Is the CCSD density matrix that of any state? Dimethylzinc (CH₃ZnCH₃) with Zn–C1 at 3 Å, (4e, 6o)

The model geometry is D3d, with these bond lengths in Å: each Zn–C 2.04; C1–H1, C1–H2, C1–H3, C2–H4, C2–H5, C2–H6 1.09. Angles: C1–Zn–C2 180°, H1–C1–Zn 112°. Dihedrals: H1–C1–C2–H4 −60°, H2–C1–C2–H4 180°. From there Zn–C1 is set to 3 Å, the pieces moving rigidly. H is the Coulomb Hamiltonian of 4 electrons in the 6 natural orbitals of a ¹A′ CASSCF/def2-SVP solution, with 22 inner orbitals (16 a′, 6 a″) kept full. This finite model is defined by its integrals in double precision, and its lower bounds say nothing about the continuum.

Orbitals (Cs labels; main atomic weights):
1 (a′): σ(Zn–C2); C2 2p 49%, Zn 4s 34%
2 (a′): σ(Zn–C1); C1 2p 53%, Zn 4s 17%
3 (a′): σ*(Zn–C1); Zn 4s 39%, C1 2p 30%, Zn 4p 11%
4 (a′): σ*(Zn–C2); Zn 4p 63%, C2 2p 10%, non-valence 14%
5 (a′): σ*(C2–H4); Zn 4p 24%, C2 2p 18%, H4 1s 16%, non-valence 34%
6 (a″): σ*(C2–H5, C2–H6); Zn 4p 24%, H5/H6 1s 23%, non-valence 34%

The determinant Φ with occupations |220000⟩ lies at −1856.6211 hartree. E is H's lowest singlet eigenvalue, in millihartree (mEh) from there, and −E will be called the correlation energy. Which positivity conditions do the CCSD moments break, and does that take the CCSD energy below E?

Energy bounds are rounded outwards (lower ones down, upper ones up), and the Hartree–Fock, MP2, CCSD and CCSD(T) energies towards E. The bounds' gaps, and the percentages that follow, come from the printed numbers, and are rounded up where marked ≤.

⟨H⟩ is linear in the one- and two-electron density matrices (the moments), so its minimum under conditions that every state obeys is a lower bound, here certified in interval arithmetic. The minimizing moments are called the optimum. With annihilators a, occupations n = a†a and their total N, ⟨B†B⟩ ≥ 0 for any linear combination B of monomials aa (D), a†a† (Q) or a†a (G). For aaa (T1) or a†aa (T2), the three-electron terms cancel in ⟨B†B + BB†⟩ ≥ 0. The moments are spin-invariant, and obey the sum rules ⟨X(N − 4)⟩ = ⟨XS_z⟩ = 0 for X = 1 or a†a.

Full CI (65 ¹A′ functions) gives a state Ψ with the leading weights |220000⟩ 0.900, |202000⟩ 0.081, |020200⟩ 0.0046, |111100⟩ 0.0035, |021100⟩ 0.0034, |020020⟩ 0.0013. Ψ proves E ≤ −59.834 and is numerically exact, so a lower bound's gap to that is its own slack. MP2, CCSD (iterated from the CISD amplitudes) and CCSD(T) are floating-point values for the same H, on the restricted Hartree–Fock solution that Φ relaxes to. Its HOMO–LUMO gap is 0.41 hartree. In mEh from Φ, it lies at −0.635, MP2 at −33.613, CCSD at −59.520 and CCSD(T) at −59.748.

The CCSD moments are symmetrized matrix elements between its left (Λ) and right states. They obey the sum rules and give its energy, but since the two states differ, squares need not be positive. Like the optima, they are uncertified. In this selection, n with no arrow counts both spins, and S is an orbital's spin.
rounded mean of | Ψ | CCSD | DQG+T1+T2 | DQG
n₁ | 1.970 | 1.970 | 1.970 | 1.970
n₂ | 1.829 | 1.832 | 1.829 | 1.826
n₃ | 0.174 | 0.172 | 0.174 | 0.176
n₄ | 0.020 | 0.020 | 0.020 | 0.021
n₅, n₆ | 0.003 | 0.003 | 0.003 | 0.003
a†₃↑a†₃↓a₂↓a₂↑ | −0.273 | −0.271 | −0.273 | −0.275
a†₄↑a†₄↓a₁↓a₁↑ | −0.071 | −0.072 | −0.071 | −0.076
a†₅↑a†₅↓a₁↓a₁↑ | −0.037 | −0.037 | −0.037 | −0.040
S₃·S₄ | −0.005 | −0.005 | −0.005 | −0.004

An eigenvalue is the least value of a condition's mean square over B with coefficients of norm 1. For the CCSD moments:
condition | eigenvalue | its operator B
D | −0.00016 | 0.73 a₄↓a₄↑ − 0.37 a₄↓a₃↑ + 0.37 a₄↑a₃↓ + 0.30 a₅↓a₅↑ + 0.30 a₆↓a₆↑ + …
Q | −0.00010 | 0.56 a†₁↑a†₂↓ − 0.56 a†₁↓a†₂↑ + 0.47 a†₁↑a†₁↓ + 0.35 a†₂↑a†₂↓ + 0.13 a†₃↑a†₃↓ + …
G | −0.00014 | 0.57 a†₁↑a₄↑ + 0.57 a†₁↓a₄↓ + 0.28 a†₂↑a₄↑ + 0.28 a†₂↓a₄↓ − 0.24 a†₁↑a₃↑ + …
T1 | −0.00006 | 0.82 a₅↑a₁↓a₁↑ + 0.38 a₅↑a₂↓a₁↑ − 0.38 a₅↑a₂↑a₁↓ − 0.20 a₅↑a₂↓a₂↑ + …
T2 | −0.00040 | 0.41 n₃↓a₂↑ + 0.38 n₃↑a₂↑ + 0.33 n₄↑a₂↑ + 0.30 n₄↓a₂↑ − 0.30 n₄↑a₁↑ + …

CCSD violates D, for example on orbitals 1 [σ(Zn–C2)], 2 [σ(Zn–C1)], 3 [σ*(Zn–C1)] and 4 [σ*(Zn–C2)]. Take B₁ = a₂↑a₁↑ and B₂ = a₄↑a₃↑.
rounded mean of | Ψ | CCSD
B₁†B₁ = n₁↑n₂↑ | 0.900697 | 0.901199
B₂†B₂ = n₃↑n₄↑ | 0.000897 | 0.000222
B₁†B₂ = a†₁↑a†₂↑a₄↑a₃↑ | 0.014190 | 0.014355
In the last column the cross term's size exceeds the Cauchy–Schwarz limit √(0.901199×0.000222) = 0.014144. For B = B₁ − 57B₂, ⟨B†B⟩ = 0.901199 + 3249×0.000222 − 114×0.014355 = −0.013993, against 2.197390 in Ψ.

CCSD violates Q, for example on orbitals 1 [σ(Zn–C2)], 2 [σ(Zn–C1)], 3 [σ*(Zn–C1)] and 4 [σ*(Zn–C2)]. Take B₁ = a†₃↑a†₄↑ and B₂ = a†₁↑a†₂↑.
rounded mean of | Ψ | CCSD
B₁†B₁ = (1−n₃↑)(1−n₄↑) = 1 − n₃↑ − n₄↑ + n₃↑n₄↑ | 0.903554 | 0.904293
B₂†B₂ = (1−n₁↑)(1−n₂↑) = 1 − n₁↑ − n₂↑ + n₁↑n₂↑ | 0.001158 | 0.000222
B₁†B₂ = a₄↑a₃↑a†₁↑a†₂↑ = a†₁↑a†₂↑a₄↑a₃↑ | 0.014190 | 0.014355
In the last column the cross term's size exceeds the Cauchy–Schwarz limit √(0.904293×0.000222) = 0.014169. For B = B₁ − 58B₂, ⟨B†B⟩ = 0.904293 + 3364×0.000222 − 116×0.014355 = −0.014079, against 3.153026 in Ψ.

CCSD violates T1, for example on orbitals 1 [σ(Zn–C2)], 2 [σ(Zn–C1)], 3 [σ*(Zn–C1)], 4 [σ*(Zn–C2)] and 5 [σ*(C2–H4)]. Take B₁ = a₅↑a₄↑a₃↑ and B₂ = a₅↑a₂↑a₁↑ (braces are anticommutators).
rounded mean of | Ψ | CCSD
{B₁†, B₁} = n₃↑n₄↑n₅↑ + (1−n₃↑)(1−n₄↑)(1−n₅↑) = 1 − n₃↑ − n₄↑ − n₅↑ + n₃↑n₄↑ + n₃↑n₅↑ + n₄↑n₅↑ | 0.902125 | 0.902746
{B₂†, B₂} = n₁↑n₂↑n₅↑ + (1−n₁↑)(1−n₂↑)(1−n₅↑) | 0.001028 | 0.000222
{B₁†, B₂} = [n₅↑ + (1−n₅↑)]a†₃↑a†₄↑a₂↑a₁↑ = a†₃↑a†₄↑a₂↑a₁↑ | 0.014190 | 0.014355
In the last column the cross term's size exceeds the Cauchy–Schwarz limit √(0.902746×0.000222) = 0.014157. For B = B₁ − 58B₂, ⟨B†B + BB†⟩ = 0.902746 + 3364×0.000222 − 116×0.014355 = −0.015626, against 2.714277 in Ψ.

CCSD violates T2, for example on orbitals 2 [σ(Zn–C1)], 3 [σ*(Zn–C1)] and 4 [σ*(Zn–C2)]. Take B₁ = a†₂↓a₄↑a₃↑, B₂ = a†₃↓a₄↑a₂↑, B₃ = a†₃↓a₃↑a₂↑ and B₄ = a†₄↓a₃↑a₂↑.
rounded mean of | Ψ | CCSD
{B₁†, B₁} = (1−n₂↓)n₃↑n₄↑ + n₂↓(1−n₃↑)(1−n₄↑) = n₂↓ − n₂↓n₃↑ − n₂↓n₄↑ + n₃↑n₄↑ | 0.903803 | 0.903914
{B₂†, B₂} = n₂↑(1−n₃↓)n₄↑ + (1−n₂↑)n₃↓(1−n₄↑) | 0.086742 | 0.086618
{B₃†, B₃} = n₂↑n₃↑(1−n₃↓) + (1−n₂↑)(1−n₃↑)n₃↓ | 0.004329 | 0.004368
{B₄†, B₄} = n₂↑n₃↑(1−n₄↓) + (1−n₂↑)(1−n₃↑)n₄↓ | 0.001780 | 0.001784
{B₁†, B₂} = −[n₄↑ + (1−n₄↑)]a†₃↑a†₃↓a₂↓a₂↑ = −a†₃↑a†₃↓a₂↓a₂↑ | 0.272889 | 0.271229
{B₁†, B₃} = −[n₃↑ + (1−n₃↑)]a†₃↓a†₄↑a₂↓a₂↑ = −a†₃↓a†₄↑a₂↓a₂↑ | 0.015862 | 0.016139
{B₁†, B₄} = [n₃↑ + (1−n₃↑)]a†₄↑a†₄↓a₂↓a₂↑ = a†₄↑a†₄↓a₂↓a₂↑ | −0.010623 | −0.011236
{B₂†, B₃} = [n₂↑(1−n₃↓) − (1−n₂↑)n₃↓]a†₄↑a₃↑ = (n₂↑ − n₃↓)a†₄↑a₃↑ | 0.008415 | 0.008758
{B₂†, B₄} = −[n₂↑ + (1−n₂↑)]a†₄↑a†₄↓a₃↓a₃↑ = −a†₄↑a†₄↓a₃↓a₃↑ | −0.004602 | −0.005060
{B₃†, B₄} = −[n₂↑n₃↑ − (1−n₂↑)(1−n₃↑)]a†₄↓a₃↓ = (1 − n₂↑ − n₃↑)a†₄↓a₃↓ | −0.000310 | −0.000317
For B = 3B₁ − 11B₂ + 10B₃ − 10B₄, the last column gives ⟨B†B + BB†⟩ = 9×0.903914 + 121×0.086618 + 100×0.004368 + 100×0.001784 − 66×0.271229 + 60×0.016139 + 60×0.011236 − 220×0.008758 − 220×0.005060 + 200×0.000317 = −0.003970, against 0.017595 in Ψ.

The lower bounds L are:
conditions | L | gap over −E | seconds
DQ | −70.742 | 18% | 0.07
DQG | −60.567 | 1.2% | 0.1
DQG+T1 | −59.990 | 0.26% | 0.2
DQG+T1+T2 | −59.835 | ≤ 0.0017% | 1.2
Each comes with an identity ⟨H⟩ − L = a sum of squares, which holds for any moments that obey the sum rules. Split by condition, the certificates found give, in mEh:
certificate | moments | D | Q | G | T1 | T2 | rounding | ⟨H⟩ − L
DQ | Ψ | 8.130 | 2.777 | – | – | – | 0.001 | 10.908
DQ | CCSD | 8.268 | 2.954 | – | – | – | 0.000 | 11.222
DQG | Ψ | 0.208 | 0.059 | 0.465 | – | – | 0.001 | 0.733
DQG | CCSD | 0.284 | 0.081 | 0.681 | – | – | 0.001 | 1.047
DQG+T1 | Ψ | 0.050 | 0.000 | 0.039 | 0.066 | – | 0.001 | 0.156
DQG+T1 | CCSD | 0.148 | 0.000 | 0.183 | 0.138 | – | 0.001 | 0.470
DQG+T1+T2 | Ψ | 0.000 | 0.000 | 0.000 | 0.000 | 0.000 | 0.001 | 0.001
DQG+T1+T2 | CCSD | 0.005 | 0.000 | 0.000 | 0.004 | 0.306 | 0.000 | 0.315

CCSD is at least 0.314 mEh above E (about 0.52% of −E), although no state has its moments. CCSD(T) is at least 0.086 mEh above E (about 0.14% of −E). MP2 is at least 26.221 mEh above E (about 44% of −E).